The best order of 5 unequal ions on a ring

5 classical particles move on a circle of radius 1: 1 of kind A (charge q = 1), 2 of kind B (charge q = 2), 1 of kind C (charge q = 6) and 1 of kind D (charge q = 9). A pair at chord distance r adds qq′/r. Find the order in the ground state, and enclose its energy E₀.

Bounds, including the cost of other orders, are rounded outwards (lower ones down, upper ones up), and the closest rival's energy down and its slack up. Percentages come from the printed bounds.

Clusters first. Each pair is best off diametrically opposite, which gives AB 2 × 1, AC 1 × 3, AD 1 × 4.5, BB 1 × 2, BC 2 × 6, BD 2 × 9, CD 1 × 27. So E₀ ≥ 68.5. The sum of a triple's three such pair energies has the minimum (certified as below) ABB 4.569 (×1), ABC 11.073 (×2), ABD 15.824 (×2), ACD 37.140 (×1), BBC 15.816 (×1), BBD 22.265 (×1), BCD 46.755 (×2). Each pair lies in 3 triples, and dividing the total by 3 gives E₀ ≥ 75.69. The 5 clusters of 4, divided by 3, give 81.47.

In a fixed cyclic order a pair's angle θ stays between 0 and 2π, and with r = 2 sin(θ/2) its energy has a second derivative of at least (1/8)qq′. Under shifts δ with Σqδ = 0, the pairs' Taylor terms ½ × (1/8)qq′(δ − δ′)² add up to (5/4)Σqδ², as Σq = 20. So trial angles with net torques G (per radian) bound their whole order by E ≥ E_trial − Σ (1/5)G²/q. Take ABCBD at 0, 42, 116.6, 193.4, 283.9 degrees. For each later particle, a row gives the distance, the pair energy and the torque on that particle, each calculated from the angles.
A₁ | 0.7167, 2.790428, 3.63466 | 1.7016, 3.526047, 1.08887 | 1.9863, 1.006876, −0.05914 | 1.2327, 7.301059, −4.66407
B₂ | 1.212, 9.90118, 6.49858 | 1.938, 2.06395, 0.26305 | 1.7152, 10.494202, −3.14655
C₃ | 1.2423, 9.659537, 6.09365 | 1.9877, 27.166673, 1.51161
B₄ | 1.4204, 12.672748, 6.28132
particle | G | slack
A₁ | −0.00032 | 2.0×10⁻⁸
B₂ | 0.01958 | 3.8×10⁻⁵
C₃ | −0.01781 | 1.1×10⁻⁵
B₄ | 0.01624 | 2.6×10⁻⁵
D₅ | −0.01769 | 7.0×10⁻⁶
The rows' pair energies sum to 14.62441 + 22.459332 + 36.82621 + 12.672748. The minimum for ABCBD is therefore in [86.58261, 86.58270].

trial for ABCBD | lower | upper | gap/E₀
equal spacing | 81.0 | 89.3 | 9.6%
equilibrium rounded to 5° | 86.47 | 86.63 | 0.18%
equilibrium rounded to 1° | 86.574 | 86.585 | 0.013%
equilibrium rounded to 0.1° | 86.582617 | 86.582700 | 9.6×10⁻⁵%
Measured from the final upper bound, the cluster bounds leave 21%, 13% and 5.9%.

The closest rival, ACBBD, taken at 0, 67, 141, 192, 280, has the torques −0.0694, −0.0992, 0.1369, −0.1305, 0.1622, so it can't go below its energy less its slack, 86.6064 − 0.0055 = 86.6009. Certifying all 6 orders (up to rotation and reflection) at their equilibria, in interval arithmetic, took under 0.01 s.
rank | order | spacings, each to the nearest degree | E, at least
1 | ABCBD | 42, 75, 77, 90, 76 | 86.582683
2 | ACBBD | 67, 74, 51, 88, 80 | 86.6054
3 | ABDBC | 42, 88, 90, 77, 63 | 86.6203
4 | ABBCD | 41, 49, 74, 121, 75 | 87.022
5 | ABBDC | 40, 49, 88, 121, 62 | 87.068
6 | ABCDB | 39, 73, 121, 87, 39 | 87.143
The first equilibrium's energy is at most 86.582684. So 86.582683 ≤ E₀ ≤ 86.582684, and the ground state is ABCBD. Any inequivalent order costs at least 0.022 more, about 0.025% of E₀.